Frustrating spins 1/2 on an 8-site fragment of the simple cubic lattice

All 8 sites have spin s = 1/2. H = Σ J Sᵢ·Sⱼ over 10 bonds:
J = 2 on 1–4, 2–7, 3–4, 4–5, 6–7, 7–8
J = −1 on 1–2, 3–6, 5–8
J = x on 4–7
As x rises from 0, bound the first point x* at which the ground state's total spin changes.

Bounds are rounded outwards (lower ones down, upper ones up), and the intercepts and slopes of the states' lines are rounded up. Percentages come from the printed bounds.

Write H = A + xB. For x ≤ 0, Lieb–Mattis applies to the sublattices {1,2,3,5,6,8} and {4,7}, of spins 6×1/2 = 3 and 2×1/2 = 1, so S = 2. Let E be the lowest energy with S = 2, and F that of the other 4 sectors. Certified diagonalization (<0.1 s) gives, at x = 0:
S | multiplets | energy ≥ | slope ⟨B⟩ ≤
0 | 14 | −4.433 | −0.064
1 | 28 | −4.560 | −0.034
2 | 20 | −5.564 | 0.116
3 | 7 | −1.751 | 0.251
4 | 1 | 2.249 | 0.251

Split B into solvable pieces:
  S₄·S₇ ≥ −(1/2)×(1/2 + 1) = −0.75
So B ≥ −0.75. By Weyl, F ≥ −4.56 − 0.75x while E's state at x = 0 gives E ≤ −5.563 + 0.116x, so x* ≥ 1.003/0.866 ≥ 1.15.

E and F are concave, so they lie above their chords and below their states' lines ⟨A⟩ + x⟨B⟩. The spin holds while one of E's lines is under F's chords, and has changed once one of F's lines is under E's chords. A coarse scan first finds the spin changed at x = 10, so start there.
x = 10: E ≥ −8.519 with line −1.254 − 0.726x, and F ≥ −8.725 (S = 1) with line −1.919 − 0.68x.
  −5.563 + 0.116x minus F's chord is −1.003 at 0 and 4.322 at 10, so x* ≥ 10×1.003/5.325 ≥ 1.88.
  −1.919 − 0.68x minus E's chord is 3.645 at 0 and −0.2 at 10, so x* ≤ 10×3.645/3.845 ≤ 9.48.
x = 6: E ≥ −6.185 with line −3.79 − 0.398x, and F ≥ −6.243 (S = 1) with line −3.066 − 0.529x.
  −5.563 + 0.116x minus F's chord is −1.003 at 0 and 1.376 at 6, so x* ≥ 6×1.003/2.379 ≥ 2.52.
  −3.066 − 0.529x minus E's chord is 2.498 at 0 and −0.055 at 6, so x* ≤ 6×2.498/2.553 ≤ 5.88.
x = 4: E ≥ −5.596 with line −4.857 − 0.184x, and F ≥ −5.333 (S = 1) with line −3.847 − 0.371x.
  [0, 4] is safe: at worst, at 4, −5.593 < −5.333.
  −4.857 − 0.184x minus F's chord is −0.26 at 4 and 0.282 at 6, so x* ≥ 4 + 2×0.26/0.542 ≥ 4.95.
  −3.066 − 0.529x minus E's chord is 0.414 at 4 and −0.055 at 6, so x* ≤ 4 + 2×0.414/0.469 ≤ 5.77.
x = 5.5: E ≥ −5.998 with line −4.074 − 0.349x, and F ≥ −5.986 (S = 1) with line −3.264 − 0.494x.
  [4, 5.5] is safe: at worst, at 5.5, −5.993 < −5.986.
  −4.074 − 0.349x minus F's chord is −0.0075 at 5.5 and 0.075 at 6, so x* ≥ 5.5 + 0.5×0.0075/0.0825 ≥ 5.545.
  −3.264 − 0.494x minus E's chord is 0.017 at 5.5 and −0.043 at 6, so x* ≤ 5.5 + 0.5×0.017/0.06 ≤ 5.642.
x = 5.7: E ≥ −6.0693 with line −3.9608 − 0.3699x, and F ≥ −6.0863 (S = 1) with line −3.1844 − 0.509x.
  −3.9608 − 0.3699x minus F's chord is −0.00925 at 5.5 and 0.01707 at 5.7, so x* ≥ 5.5 + 0.2×0.00925/0.02632 ≥ 5.570.
  −3.1844 − 0.509x minus E's chord is 0.0141 at 5.5 and −0.0164 at 5.7, so x* ≤ 5.5 + 0.2×0.0141/0.0305 ≤ 5.593.
x = 5.58: E ≥ −6.0256 with line −4.029 − 0.3578x, and F ≥ −6.0257 (S = 1) with line −3.2322 − 0.5006x.
  −4.029 − 0.3578x minus F's chord is −0.0109 at 5.5 and 0.000176 at 5.58, so x* ≥ 5.5 + 0.08×0.0109/0.011076 ≥ 5.5787.
  −3.2322 − 0.5006x minus E's chord is 0.000052 at 5.58 and −0.01632 at 5.7, so x* ≤ 5.58 + 0.12×0.000052/0.016372 ≤ 5.5804.

So 5.5787 ≤ x* ≤ 5.5804. The width is 0.030% of the lower end, and Weyl's bound reached 21% of that end. To first order in x, S = 0 would cross at (−4.433 + 5.564)/(0.116 + 0.064) ≈ 6.28. Classical spins start to cant near 1.50. Further diagonalization finds a ground state with S = 1 at x = 5.6 and 10.